Particular solutions in a notched pentagon

The vertices are A(0, 0), B(3, 0), C(2, 1), D(1, 3) and E(0, 1), anticlockwise. Enclose the lowest eigenvalues of the continuum −∇² with hard walls.

Bounds are rounded outwards (lower ones down, upper ones up), and the relative error ε is rounded up.

In polar coordinates about a corner, with θ = 0 on the next side and continuous across the polygon, write [ν] = J_ν(2.27r) sin νθ. If ν is a multiple of 180°/angle, this vanishes on both adjacent sides. The sum u of the terms below solves −∇²u = 2.27²u exactly, and is fitted to be small on the walls. Every fit starts from an accurate finite-element estimate of the level.

corner | angle | terms | r, θ at (1, 1) | value there
A | 90° | 0.05[2] − 0.52[4] | 1.414, 45.0° | 0.024
B | 45° | −0.5[4] | 2.236, 18.4° | −0.189
C | 198.43° | 1.09[0.907] + 1.14[1.814] − 0.29[2.721] − 0.66[3.628] − 0.04[4.535] + 0.68[5.443] | 1.000, 63.4° | 0.995
D | 53.13° | −1.78[3.388] | 2.000, 26.6° | −0.745
E | 153.43° | 1.36[1.173] − 0.66[2.346] − 1.4[3.519] − 0.44[4.693] + 0.65[5.866] | 1.000, 90.0° | 0.917

side | u at its midpoint, corner by corner | proved bound on its size along the side
AB | −0.0278 + 0.0221 + 0.0067 = 0.0010 | 0.0073
BC | −0.1440 + 0.0310 + 0.1098 = −0.0032 | 0.0034
CD | 0.1005 + 0.1044 − 0.2018 = 0.0031 | 0.0056
DE | 0.1624 − 0.0186 − 0.1502 = −0.0064 | 0.0071
EA | −0.05590 + 0.16033 − 0.10350 = 0.00093 | 0.0018

On the disc of radius 0.85 about (1, 1), the angular mean of u is 1.002 J₀(2.27r), whose square integrates to 1.002²π×0.85²(J₀² + J₁²), with J₀ = 0.265 and J₁ = 0.580 at the rim. So ‖u‖ ≥ 0.962. Then ε = (wall maximum)√area/‖u‖ ≤ 0.0073√4.5/0.962 ≤ 0.017, and Moler–Payne puts a level between 2.27²/(1 ± ε), in [5.06, 5.25]. It is λ₁, since finite elements prove λ₂ ≥ 11.2. Longer sums, with the wavenumber refitted, give:

terms | relative error ε | lower | upper | time
16 | 0.016 | 5.07 | 5.24 | 0.1 s
24 | 0.0013 | 5.148 | 5.163 | 0.2 s
32 | 7.3×10⁻⁵ | 5.15497 | 5.15573 | 0.2 s
40 | 1.4×10⁻⁵ | 5.15527 | 5.15543 | 0.3 s
48 | 2.7×10⁻⁶ | 5.155336 | 5.155365 | 0.2 s

With one corner left out and all 32 terms placed at the others, ε is 0.047 without C (ν = 0.907), 0.025 without E (ν = 1.173), 0.00019 without A (ν = 2), 6.2×10⁻⁵ without B (ν = 4) and 5.1×10⁻⁵ without D (ν = 3.388).

Higher levels are enclosed in the same way, and numbered by finite-element bounds on their neighbours.

level | the one before ≤ | the next ≥ | ε, 48 terms | enclosure
2 | 5.16 | 12.6 | 4.0×10⁻⁶ | 11.320301 to 11.320393
3 | 11.4 | 19.3 | 6.2×10⁻⁶ | 12.83972 to 12.83989
4 | 12.9 | 20.8 | 9.3×10⁻⁶ | 19.64626 to 19.64664